The order of the levels of an attractive power law

In the continuum in three dimensions, H = −∇² + V(r) (ħ = 1, mass ½), with V(r) = −1/r^(5/4). A level's label starts with its number of radial nodes plus ℓ + 1. In what order do the lowest levels come, and how short a proof does each step have?

Bounds are rounded outwards (lower ones down, upper ones up), and each staircase's heights away from the curve that it bounds, sometimes with an extra margin. Gaps between levels come from the printed numbers.

At a fixed energy ε, w = √r times the radial function obeys w″ = Qw in the variable ln r, with Q = (ℓ + ½)² + r²(V − ε). By Sturm's theorem its zeros count the sector's levels below ε, and raising Q can only remove zeros. So a staircase above Q can prove that one level is below ε, and a staircase below Q that the next is above. The table lists consecutive levels from a validated integration, with the running number of states, not counting spin. It then gives the gap to the next level, between the middles of their intervals and relative to the lower one's binding energy, a separating ε, and the fewest steps found for the two staircases, with at most 60 each and round radii.

level | E between | states | gap | ε | steps
1s | −0.2204 and −0.2203 | 1 | 88% | −0.08 | 5 + 4
2s | −0.02655 and −0.02654 | 2 | 28% | −0.021 | 21 + 17
2p | −0.01914 and −0.01913 | 5 | 61% | −0.013 | 7 + 8
3s | −0.007409 and −0.007408 | 6 | 22% | −0.0062 | 29 + 33
3p | −0.005743 and −0.005742 | 9 | 17% | −0.0051 | 25 + 15
3d | −0.004754 and −0.004753 | 14 | 38% | −0.0042 | 13 + 14
4s | −0.002956 and −0.002955 | 15 | 19% | −0.0026 | 50 + 44
4p | −0.002401 and −0.002400 | 18 | 15% | −0.0022 | 45 + 24
4d | −0.002040 and −0.002039 | 23 | – | – | –

Three of these pairs of staircases are written out below. On a step of height ±k², let a be k times its length in ln r. Then y = w′/w becomes k(y + k tanh a)/(k + y tanh a) for +k², and k(y − k tan a)/(k + y tan a) for −k². A finite first step starts w at y = k, and the last step adds a zero if it's entered with y < −k. A wall is an infinitely high step, which starts w at zero or ends the count. Each row gives the radius where a step ends, its height (proved in interval arithmetic), a, the new y and the zeros so far. The proof itself uses unrounded a and y.

For 2s < −0.021, Q = 0.25 − r^(3/4) + 0.021r², and a staircase above Q must give at least two zeros:
r | height | a | y | zeros
0.053 | 0.26 | – | 0.5099 | 0
0.15 | 0.14 | 0.3893 | 0.4309 | 0
0.26 | 0.01 | 0.05500 | 0.3529 | 0
0.39 | −0.11 | 0.1345 | 0.2692 | 0
0.56 | −0.24 | 0.1772 | 0.1652 | 0
0.76 | −0.39 | 0.1907 | 0.04248 | 0
0.96 | −0.55 | 0.1733 | −0.08644 | 0
1.3 | −0.7 | 0.2537 | −0.3117 | 0
1.7 | −0.93 | 0.2587 | −0.6199 | 0
2.25 | −1.17 | 0.3032 | −1.168 | 0
5.5 | −1.48 | 1.087 | 4.207 | 1
7.5 | −2.7 | 0.5096 | 1.353 | 1
12.5 | −3.1 | 0.8994 | −0.4387 | 1
14.5 | −2.76 | 0.2466 | −0.9179 | 1
17 | −2.05 | 0.2277 | −1.468 | 1
19 | −1.26 | 0.1249 | −1.925 | 1
22 | 0.26 | 0.07475 | −2.626 | 1
26 | 2.94 | 0.2864 | −3.749 | 1
32 | 8.3 | 0.5982 | −7.285 | 1
49 | 32.16 | 2.416 | 6.446 | 2
∞ | wall | – | – | 2

For 2p > −0.021, Q = 2.25 − r^(3/4) + 0.021r², and a staircase below Q must give no zeros:
r | height | a | y | zeros
1.25 | 1.1 | – | 1.049 | 0
2 | 0.65 | 0.3789 | 0.9115 | 0
2.65 | 0.32 | 0.1592 | 0.7979 | 0
3.3 | 0.03 | 0.03799 | 0.6847 | 0
4.1 | −0.28 | 0.1149 | 0.5426 | 0
4.9 | −0.54 | 0.1310 | 0.4063 | 0
5.7 | −0.76 | 0.1318 | 0.2738 | 0
6.5 | −0.94 | 0.1273 | 0.1444 | 0
7.8 | −1.14 | 0.1947 | −0.06438 | 0
13.5 | −1.28 | 0.6206 | −0.9102 | 0
15.5 | −0.97 | 0.1361 | −1.196 | 0
17.5 | −0.52 | 0.08751 | −1.474 | 0
20 | 0.12 | 0.04626 | −1.815 | 0
22.5 | 1.19 | 0.1285 | −2.129 | 0
26 | 2.55 | 0.2309 | −2.532 | 0
32 | 4.93 | 0.4610 | −3.098 | 0
∞ | 10.29 | – | k ≈ 3.208 | 0

For 2p < −0.013, Q = 2.25 − r^(3/4) + 0.013r², and a staircase above Q must give at least one zero:
r | height | a | y | zeros
3 | 2.26 | – | 1.503 | 0
5.6 | 0.09 | 0.1872 | 0.8087 | 0
8.6 | −0.98 | 0.4247 | 0.2637 | 0
21 | −1.81 | 1.201 | −2.130 | 0
29 | 0.69 | 0.2681 | −5.826 | 0
50 | 15.95 | 2.176 | 4.587 | 1
∞ | wall | – | – | 1

For 3s > −0.013, Q = 0.25 − r^(3/4) + 0.013r², and a staircase below Q must give at most two zeros:
r | height | a | y | zeros
0.1 | 0.07 | – | 0.2646 | 0
0.32 | −0.18 | 0.4935 | 0.02724 | 0
0.71 | −0.52 | 0.5747 | −0.4292 | 0
1.5 | −1.08 | 0.7773 | −2.446 | 0
6.2 | −3.18 | 2.531 | −0.6104 | 1
28.5 | −4.45 | 3.218 | −0.7887 | 2
40 | −1.53 | 0.4193 | −1.872 | 2
∞ | 5.14 | – | k ≈ 2.267 | 2

For 3d < −0.0042, Q = 6.25 − r^(3/4) + 0.0042r², and a staircase above Q must give at least one zero:
r | height | a | y | zeros
6.8 | 6.26 | – | 2.502 | 0
11 | 2.24 | 0.7199 | 1.686 | 0
14.5 | 0.72 | 0.2344 | 1.291 | 0
17.5 | −0.29 | 0.1013 | 0.9941 | 0
21 | −1.01 | 0.1832 | 0.6827 | 0
24.5 | −1.7 | 0.2010 | 0.3769 | 0
29 | −2.24 | 0.2524 | −0.008508 | 0
44 | −2.7 | 0.6850 | −1.357 | 0
53 | −1.59 | 0.2347 | −2.232 | 0
63 | 0.56 | 0.1293 | −3.466 | 0
78 | 5.56 | 0.5036 | −7.487 | 0
120 | 30.48 | 2.378 | 6.186 | 1
∞ | wall | – | – | 1

For 4s > −0.0042, Q = 0.25 − r^(3/4) + 0.0042r², and a staircase below Q must give at most three zeros:
r | height | a | y | zeros
0.078 | 0.1 | – | 0.3162 | 0
0.225 | −0.08 | 0.2996 | 0.1701 | 0
0.44 | −0.29 | 0.3612 | −0.02977 | 0
0.69 | −0.51 | 0.3213 | −0.2712 | 0
1.1 | −0.82 | 0.4223 | −0.7836 | 0
1.9 | −1.36 | 0.6374 | −3.278 | 0
6 | −3.44 | 2.133 | −0.08740 | 1
9.2 | −4.68 | 0.9247 | −3.124 | 1
21 | −7.71 | 2.292 | 0.01610 | 2
57 | −9.01 | 2.997 | 0.4528 | 3
70 | −6.85 | 0.5377 | −1.004 | 3
83 | −3.38 | 0.3132 | −1.943 | 3
105 | 1.68 | 0.3048 | −2.803 | 3
∞ | 13.75 | – | k ≈ 3.708 | 3